Is there a gap in a weighted Fredkin chain?

Each site of an infinite chain has the states |u⟩, |d⟩, and H = Σhᵢ, where hᵢ acts on 3 consecutive sites as P₁ + 2P₂, with orthogonal projectors on
P₁: |udu⟩ − 2|uud⟩
P₂: |dud⟩ − 4|udd⟩
Bound Δ, the infimum of the positive spectrum over all finite defects and domain walls between zero-energy states.

All bounds are rounded outwards (lower ones down, upper ones up). The percentage width comes from the printed bounds.

The moves conserve the count N(d). Up to period 3, the repeating patterns on which no term acts are u and d.

Upper bounds. H maps a finite defect in such patterns only to other shapes and positions of it, and any positive level among these is at least Δ (z is the Bloch phase per step, tried at ±1). A search of hundreds of defects for low levels gave these examples:
- …ddd u ddd… only hops, in steps of 1. On it 17H = 34 − 8z − 8z⁻¹. At z = 1 this is 18/17.
- …uuu d uuu… only hops, in steps of 1. On it 5H = 5 − 2z − 2z⁻¹. At z = 1 this is 1/5.
- …ddd uudd uuu… reaches more than 1000 shapes. Keeping 3, 10, 40, 200, 1000 of them, always adding the narrowest neighbour (widths up to 5, 6, 8, 15, 29), and minimizing ⟨H²⟩/⟨H⟩, which ignores zero modes, gives Δ ≤ 0.940, 0.418, 0.0567, 0.022773, 0.0227596.

On 4 sites, h₁+h₂ splits the strings on which it acts into connected classes:
uuud uudu uduu: [[4,−2,0], [−2,5,−2], [0,−2,1]]/5, eigenvalues 0, 3/5, 7/5
uudd udud: [[228,−74], [−74,27]]/85, characteristic polynomial 85x² − 255x + 8, eigenvalues 0.0317, 2.97
uddu duud dudu: [[160,0,−40], [0,68,−34], [−40,−34,27]]/85, characteristic polynomial x(85x² − 255x + 168), eigenvalues 0, 0.977, 2.02
uddd dudd ddud: [[32,−8,0], [−8,34,−8], [0,−8,2]]/17, eigenvalues 0, 26/17, 42/17

On 5 sites, h₁+h₂+h₃ has these classes:
uuuud uuudu uuduu uduuu: [[4,−2,0,0], [−2,5,−2,0], [0,−2,5,−2], [0,0,−2,1]]/5, characteristic polynomial x(x − 1)(25x² − 50x + 17), eigenvalues 0, (5 − 2√2)/5, 1, (5 + 2√2)/5
uuudd uudud uuddu uduud ududu: [[228,−74,0,0,0], [−74,95,0,−34,0], [0,0,228,0,−74], [0,−34,0,85,−34], [0,0,−74,−34,44]]/85, eigenvalues 0.0260, 0.566, 1.33, 3.00, …
uuddd ududd uddud duudd dudud: [[228,−74,0,0,0], [−74,187,−40,0,0], [0,−40,170,0,−40], [0,0,0,228,−74], [0,0,−40,−74,37]]/85, eigenvalues 0.0300, 1.35, 2.20, 3.00, …
udduu duuud duudu duduu: [[160,0,0,−40], [0,68,−34,0], [0,−34,85,−34], [−40,0,−34,27]]/85, characteristic polynomial x(425x³ − 1700x² + 2047x − 704), eigenvalues 0, 0.592, 1.38, 2.03
udddu duddu dduud ddudu: [[160,−40,0,0], [−40,170,0,−40], [0,0,68,−34], [0,−40,−34,27]]/85, characteristic polynomial x(1445x³ − 7225x² + 11206x − 5392), eigenvalues 0, 0.971, 1.55, 2.48
udddd duddd ddudd dddud: [[32,−8,0,0], [−8,34,−8,0], [0,−8,34,−8], [0,0,−8,2]]/17, characteristic polynomial x(x − 2)(289x² − 1156x + 1028), eigenvalues 0, (34 − 8√2)/17, 2, (34 + 8√2)/17

Lower bounds. Let εₘ be the least nonzero level of m consecutive terms with open ends. Terms more than 2 apart commute, so their products are ≥ 0, and ‖h‖ ≤ 2. Squaring the block and adding its translates, as Knabe did, then gives Δ ≥ (mεₘ − 2² × 2)/(m − 2), which no length below makes positive. More flexibly, a semidefinite program makes Σᵢⱼhᵢhⱼ/(m − |i − j|) − γΣhᵢ/m + Y⊗1 − 1⊗Y ≥ 0 on the block, where Y acts on the excited states of m − 1 terms, within each class of strings that they connect. Over all translates Y cancels and only distant products are missing, so H² ≥ γH and Δ ≥ γ.
m | largest matrix | εₘ ≥ | in the class of | unknowns in Y | γ | seconds
3 | 5 | 0.0260 | uuudd | 12 | fails (≈ −0.27) | 0.02
4 | 9 | 0.0245 | uuuudd | 54 | 0.02231 | 0.07
5 | 14 | 0.0233 | uuddduu | 200 | 0.022741 | 0.1
6 | 28 | 0.0229 | uuddduuu | 720 | 0.0227574 | 0.4
7 | 48 | 0.0228 | uuddduuuu | – | not run | 0.04
8 | 90 | 0.0227 | uudddduuuu | – | not run | 0.09
9 | 165 | 0.0227 | uudddduuuuu | – | not run | 0.2

What mattered at m = 6. Each version of that inequality is limited by a worst block state (uncertified), whose products at distance 0, 1, … add up to about the best γ, in units of its energy. With Y = 0 it has 59, 35, 5, 1, <1, ≈0% of its energy on successive terms, whereas Y forces equal shares.
version | % of its energy in the leading parts of h | products by distance | γ
Y = 0 | P₁: 67, P₂: 33 | 1.332, −1.492, −0.090, ≈0, ≈0, ≈0 | none
no products beyond distance 2 | P₁: 68, P₂: 32 | 1.3169, −1.2669, −0.0276 | 0.02246
full | P₁: 68, P₂: 32 | 1.3172, −1.2677, −0.0269, 0.0002, ≈0, ≈0 | 0.0227574

So 0.0227574 ≤ Δ ≤ 0.0227596, a width of 0.0097% of the upper bound.